Counting the levels of a rounded cone

In the continuum in three dimensions, H = −∇² + V(r) (ħ = 1, mass ½), with V(r) = √(1 + r²). For E = 8, 6.6 and 5, limit the number N(ℓ) of levels below E with angular momentum ℓ, and the total Σ(2ℓ + 1)N(ℓ).

Limits and their constants are rounded outwards to the digits shown (lower ones down, upper ones up), before being turned into whole counts. The tables' limits and the percentages come from the printed numbers.

In t = ln r, N(ℓ) counts the levels of −d²/dt² − q below −λ², where λ = ℓ + ½ and q = r²(E − V). At E = 8, q = 8r² − r²√(1 + r²), which peaks at r ≈ 5.3 and vanishes at 7.94. As q ≤ 73.22 ≤ 9.5², only ℓ ≤ 8 can count (Hardy). Each nodal interval needs its own share of ∫q₊^p dt, where q₊ = max(q, 0) (Bargmann for p = 1, otherwise Glaser–Martin–Grosse–Thirring):
∫q₊ dt ≈ 81.667, times 1/2, gives N ≤ 40.84/λ
∫q₊² dt ≈ 4041.7, times 3/16, gives N ≤ 757.9/λ³
∫q₊⁴ dt ≈ 1.4968×10⁷, times 945/8192, gives N ≤ 1727000/λ⁷
∫√q₊ dt ≈ 14.673, times 2/π, gives N ≤ 9.35, as V is monotonic (Calogero–Cohn)
Solvable wells in t, with y ∝ r^b, give both limits. Morse's c + A(2y − y²) has ⌈(√A − √(λ² − c))/|b| − ½⌉ levels. A negative count means none. Interval arithmetic proves:
(a) Aimed at ℓ = 0, y = (r/5.3)² allows q ≥ 73(2y − y²), so N ≥ ⌈3.772 − λ/2⌉.
(b) Aimed at ℓ = 0, y = (r/5.3)^(3/2) allows q ≤ 75(2y − y²), so N ≤ ⌈5.274 − 2λ/3⌉.
The table has the three integral limits that depend on λ, which are to be rounded down, and the lettered ones, which are to be rounded up. Then come the range that all the limits prove, Calogero and Cohn's included, and the true N from a validated node count.
ℓ | p=1 | p=2 | p=4 | (a) | (b) | proved | N
0 | 81.7 | 6070 | 222000000 | 3.52 | 4.95 | 4–5 | 4
1 | 27.3 | 225 | 102000 | 3.02 | 4.28 | 4–5 | 4
2 | 16.4 | 48.6 | 2830 | 2.52 | 3.61 | 3–4 | 3
3 | 11.7 | 17.7 | 269 | 2.02 | 2.95 | 3 | 3
4 | 9.08 | 8.32 | 46.3 | 1.52 | 2.28 | 2–3 | 2
5 | 7.43 | 4.56 | 11.4 | 1.02 | 1.61 | 2 | 2
6 | 6.29 | 2.76 | 3.53 | 0.52 | 0.95 | 1 | 1
7 | 5.45 | 1.80 | 1.30 | 0.02 | 0.28 | 1 | 1
8 | 4.81 | 1.24 | 0.54 | −0.48 | −0.39 | 0 | 0
The total, 120, is bracketed by 4 + 12 + 15 + 21 + 18 + 22 + 13 + 15 = 120 and 5 + 15 + 20 + 21 + 27 + 22 + 13 + 15 = 138. For ℓ ≤ 8, Bargmann alone allows 698, and all the integrals 301. Numerically, as λ rises from ½, N drops at λ ≈ 2.27, 4.12, 5.92 and 7.68. These have Σλ ≈ 19.99 and Σλ³ ≈ 742.1, which are 49% and 98% of their Lieb–Thirring limits, 40.84 and 757.9.

At E = 6.6, q = 6.6r² − r²√(1 + r²), which peaks at r ≈ 4.4 and vanishes at 6.52. As q ≤ 40.43 ≤ 6.5², only ℓ ≤ 5 can count. The integrals are about 44.949, 1228.7, 1387800 and 10.869, so N ≤ 22.48/λ, 230.4/λ³, 160100/λ⁷ and 6.92.
(a) Aimed at ℓ = 0, y = (r/4.4)² allows q ≥ 40(2y − y²), so N ≥ ⌈2.662 − λ/2⌉.
(b) Aimed at ℓ = 0, y = (r/4.4)^(3/2) allows q ≤ 41(2y − y²), so N ≤ ⌈3.769 − 2λ/3⌉.
ℓ | p=1 | p=2 | p=4 | (a) | (b) | proved | N
0 | 44.96 | 1850 | 20500000 | 2.41 | 3.44 | 3–4 | 3
1 | 14.99 | 68.3 | 9380 | 1.91 | 2.77 | 2–3 | 3
2 | 8.992 | 14.8 | 263 | 1.41 | 2.11 | 2–3 | 2
3 | 6.43 | 5.38 | 24.9 | 0.91 | 1.44 | 1–2 | 2
4 | 4.996 | 2.53 | 4.29 | 0.41 | 0.77 | 1 | 1
5 | 4.09 | 1.39 | 1.06 | −0.09 | 0.11 | 0–1 | 0
The total, 45, is bracketed by 3 + 6 + 10 + 7 + 9 = 35 and 4 + 9 + 15 + 14 + 9 + 11 = 62.

At E = 5, q = 5r² − r²√(1 + r²), which peaks at r ≈ 3.3 and vanishes at 4.90. As q ≤ 16.91 ≤ 4.5², only ℓ ≤ 3 can count. The integrals are about 18.667, 213.33334, 42121 and 6.9843, so N ≤ 9.334/λ, 40.01/λ³, 4859/λ⁷ and 4.45.
(a) Aimed at ℓ = 0, y = (r/3.3)² allows q ≥ −0.11 + 17(2y − y²), so N ≥ ⌈1.561 − √(λ² + 0.11)/2⌉.
(b) Aimed at ℓ = 0, y = (r/3.3)^(3/2) allows q ≤ 17(2y − y²), so N ≤ ⌈2.249 − 2λ/3⌉.
ℓ | p=1 | p=2 | p=4 | (a) | (b) | proved | N
0 | 18.7 | 321 | 622000 | 1.26 | 1.92 | 2 | 2
1 | 6.23 | 11.9 | 285 | 0.79 | 1.25 | 1–2 | 1
2 | 3.74 | 2.57 | 7.97 | 0.30 | 0.59 | 1 | 1
3 | 2.67 | 0.94 | 0.76 | −0.20 | −0.08 | 0 | 0
The total, 10, is bracketed by 2 + 3 + 5 = 10 and 2 + 6 + 5 = 13.